The Lipkin–Meshkov–Glick model with 100 fermions: bounds from sums of squares

100 fermions occupy two 100-fold levels a distance 800 apart, in the multiplet of largest quasi-spin. They have the pair-scattering term −(S₊² + S₋²)/2, an exchange term −2 (S_x² + S_y²) and a one-body mixing −5 S_x. On the 101 states of S = 50, with [S_x, S_y] = iS_z,
H = −3 S_x² − S_y² − 5 S_x + 800 S_z.
Bound the lowest eigenvalue E.

Bounds are rounded outwards (lower ones down, upper ones up). Gaps and percentages come from the printed numbers, unless stated otherwise.

A coherent state along the unit vector n has ⟨S_x²⟩ = 2475 n_x² + 25, so ⟨H⟩ = −7425 n_x² − 2475 n_y² − 250 n_x + 40000 n_z − 100. At n = (0.01, 0, −√0.9999), E ≤ −40101.24. At the unrounded minimum the curvatures of ⟨H⟩/S are 503.07 and 701.04, so harmonic fluctuations would lower its −40101.242 by (√701.04 − √503.07)²/4, to −40105.338 (uncertified). With m the projection on the unrounded best n, the states m = 49 and 48 lie 602 and 1208 above m = 50, and |⟨50|H|48⟩| ≈ 70.3. Mixing m ≥ 48 gives E ≤ −40105.324 and m ≥ 46 gives E ≤ −40105.364.

Berezin–Lieb. H is an integral over coherent-state projectors, which resolve the identity, of a function found by S_x → 51 n_x and S_x² → 51·51.5 n_x² − 25.5. So E is at least that function's minimum on the sphere. The function is −7879.5 n_x² − 2626.5 n_y² − 255 n_x + 40800 n_z + 102. Adding 20407.905 (n² − 1) and completing squares, E ≥ 102 − 20407.905 − 127.5²/12528.405 − 20400²/20407.905 ≥ −40699.31.

Real squares. Adding 7.92 times the Casimir S_x² + S_y² + S_z² = 2550 gives H + 20196 = 4.92 S_x² + 6.92 S_y² + 7.92 S_z² − 5 S_x + 800 S_z. Completing each square, E ≥ −20196 − 2.5²/4.92 − 400²/7.92 ≥ −40399.30. Equality would need the sharp values S_x ≈ 0.508, S_y = 0 and S_z ≈ −50.5, against ΔS_x ΔS_y ≥ |⟨S_z⟩|/2 ≈ 25.25.

Complex squares are positive too, and bring in the commutators:
A = 4.9429 S_x − 5.8576 iS_y − 2.4532, A†A = 24.43226041 S_x² + 34.31147776 S_y² − 24.25184456 S_x + 28.95353104 S_z + 6.01819024,
B = 7.9429 S_z − 0.0936 iS_y + 397.0712, B†B = 0.00876096 S_y² + 63.08966041 S_z² − 0.74345544 S_x + 6307.79366896 S_z + 157665.53786944.
With 7.9429 times the Casimir,
H + 20254.395 = 4.9429 S_x² + 6.9429 S_y² + 7.9429 S_z² − 5 S_x + 800 S_z = A†A/4.9429 + B†B/7.9429 + r S_y² − 2.4532²/4.9429 − 397.0712²/7.9429,
where r = 6.9429 − 5.8576²/4.9429 − 0.0936²/7.9429 ≈ 0.00023 > 0. So E ≥ −20254.395 − 2.4532²/4.9429 − 397.0712²/7.9429 ≥ −40105.49.

Diagonalization gives E ≤ −40105.36477, which is about 4.12 below the best coherent state's −40101.242. Gaps are shares of that 4.12. The ground state's unrounded moments give ⟨A†A/4.9429⟩ ≈ 0.0031, ⟨B†B/7.9429⟩ ≈ 0.11 and ⟨r S_y²⟩ ≈ 0.0048. The harmonic estimate is too high by 0.65%. The best sums of squares of polynomials of degree d in the spin give these bounds, beside the (uncertified) moments of their dual solutions. Each row has its own certificate, which isn't printed, so d = 1 can beat the rounded squares above.
d | operators | E ≥ | gap | ⟨S_x²⟩ | ⟨S_y²⟩ | ⟨S_z²⟩ | ⟨S_x⟩ | ⟨S_z⟩ | time
1 | 4 | −40105.47841 | 2.8% | 29.87 | 21.09 | 2499.04 | 0.50 | −49.99 | 30 ms
2 | 9 | −40105.36478 | 0.00024% | 29.73 | 21.19 | 2499.08 | 0.50 | −49.99 | 70 ms
exact | – | −40105.36478 | – | 29.73 | 21.19 | 2499.08 | 0.50 | −49.99 | –

For other spins, with the linear terms multiplied by S/50, the energy, that scale and each method's gap are below. The row S = 50 uses the figures above, and the others unrounded ones.
S | E ≤ | scale | Berezin–Lieb | real squares | d = 1 | d = 2
25/2 | −2526.05 | 0.978 | 15031% | 7371% | 11% | ≤0.01%
25 | −10052.33 | 2.03 | 14613% | 7209% | 5.6% | ≤0.01%
50 | −40105.36 | 4.12 | 14416% | 7134% | 2.8% | 0.00024%
100 | −160213.30 | 8.32 | 14307% | 7091% | 1.4% | ≤0.01%